Eight quantum particles joined as a tree with five leaves: bounds from springs

Eight distinguishable particles of mass 1 move in the three-dimensional continuum at zero total momentum. They are bonded along 12, 13, 14, 15, 16, 27, 78, and H = Σpᵢ²/2mᵢ + Σ_bonds v(r), with ħ = 1. Bound the ground-state energy E for v = −1/r and v = r⁴.

Bounds are rounded outwards (lower ones down, upper ones up), and the constants in their formulas in the safe direction. Percentages come from the printed numbers.

If the kinetic energy is at least Σap², with each p conjugate to its bond, then E is at least the sum of the lowest levels e(a) of ap² + v. The naive split divides each particle's 1/2m equally among its bonds. Any springs kr²/2 on the bonds give a split that wastes nothing: if their ground state has ⟨r²⟩ = (3/2)D on a bond, then a = kD²/2 and p = Σₗ⟨rₗ·r⟩pₗ/⟨r²⟩ (optimized Hall–Post). In the tables D, a and e are rounded down in turn, and sums count each bond of a row. For k = 1 the normal modes' z = ω² solve (z − 1)³(z⁴ − 11z³ + 36z² − 38z + 8) = 0, and are 0.277, 1, 1, 1, 1.51, 3.16, 6.05, so Σω = ΣD ≈ 8.99.
bonds | naive a | D | a
12 | 1/10 + 1/4 = 7/20 | 1.19925 | 0.71910
13, 14, 15, 16 | 1/10 + 1/2 = 3/5 | 1.28758 | 0.82893
27 | 1/4 + 1/4 = 1/2 | 1.28600 | 0.82689
78 | 1/4 + 1/2 = 3/4 | 1.35716 | 0.92094

For v = −1/r, scaling gives e(a) = −0.25/a. The best springs obey k ∝ 1/D^(3/2), solved by iteration (0.07 s) and rounded.
bond | naive e | e at k = 1 | tuned k | D | a | e
12 | −0.7143 | −0.34766 | 1 | 1.2268 | 0.7525 | −0.33223
13 (×4) | −0.4167 | −0.30160 | 0.76 | 1.4723 | 0.8237 | −0.30351
27 | −0.5000 | −0.30234 | 0.76 | 1.4716 | 0.8229 | −0.30381
78 | −0.3334 | −0.27147 | 0.57 | 1.7827 | 0.9057 | −0.27603
Summing over bonds gives E ≥ −3.2145 (naive), −2.12787 (k = 1) and −2.12611 (tuned k). Parabolas α + 0.0258 kr²/2 that touch v lie above it, so envelope theory gives Σα + (3/2)Σω ≤ −2.8331 + 11.7562 × √0.0258, and E ≤ −0.9447. A Gaussian with variances sD has ⟨H⟩ ≤ 2.9391/s − 4.6058/√s, so E ≤ −1.8044 at s = 1.63. Write it as exp(−ρ²/4s). Any function of this hyperradius ρ sees at most −0.55983∇² − 20.341/ρ in 21 dimensions, the operator that reproduces those terms, so E ≤ −1.8476. On a tree, a product of two-body ground states has no cross terms, so E ≤ 7 e(1) ≤ −1.7500.
Thus −2.12611 ≤ E ≤ −1.8476. Relative to the best upper bound, the three splits fall short by 74%, 15% and 15%, and the envelope misses by 49%. Tuning the springs closes under 1% of the gap left at k = 1.

For v = r⁴, scaling gives e(a) ≥ 3.79967 a^(2/3). The best springs obey k ∝ D, solved by iteration (0.07 s) and rounded.
bond | naive e | e at k = 1 | tuned k | D | a | e
12 | 1.887 | 3.04980 | 0.92 | 1.24511 | 0.71313 | 3.03290
13 (×4) | 2.703 | 3.35292 | 0.97 | 1.30808 | 0.82987 | 3.35546
27 | 2.393 | 3.34742 | 0.96 | 1.31303 | 0.82754 | 3.34918
78 | 3.136 | 3.59666 | 1 | 1.35864 | 0.92295 | 3.60189
Summing over bonds gives E ≥ 18.228 (naive), 23.40556 (k = 1) and 23.40581 (tuned k). Parabolas α + 4.04 kr²/2 that touch v lie below it, so envelope theory gives Σα + (3/2)Σω ≥ −6.663 + 13.260 × √4.04, and E ≥ 19.989. A Gaussian with variances sD has ⟨H⟩ ≤ 3.3151/s + 179.48 s², so E ≤ 23.702 at s = 0.21. Functions of its hyperradius see at most −0.63145∇² + 0.37160 ρ⁴ in 21 dimensions, so E ≤ 23.634. On a tree, a product of two-body ground states has no cross terms, so E ≤ 7 e(1) ≤ 26.598, as e(1) ≤ 3.79968.
Thus 23.40581 ≤ E ≤ 23.634. Relative to the best upper bound, the three splits fall short by 23%, 0.97% and 0.97%, and the envelope misses by 15%. Tuning the springs closes under 1% of the gap left at k = 1.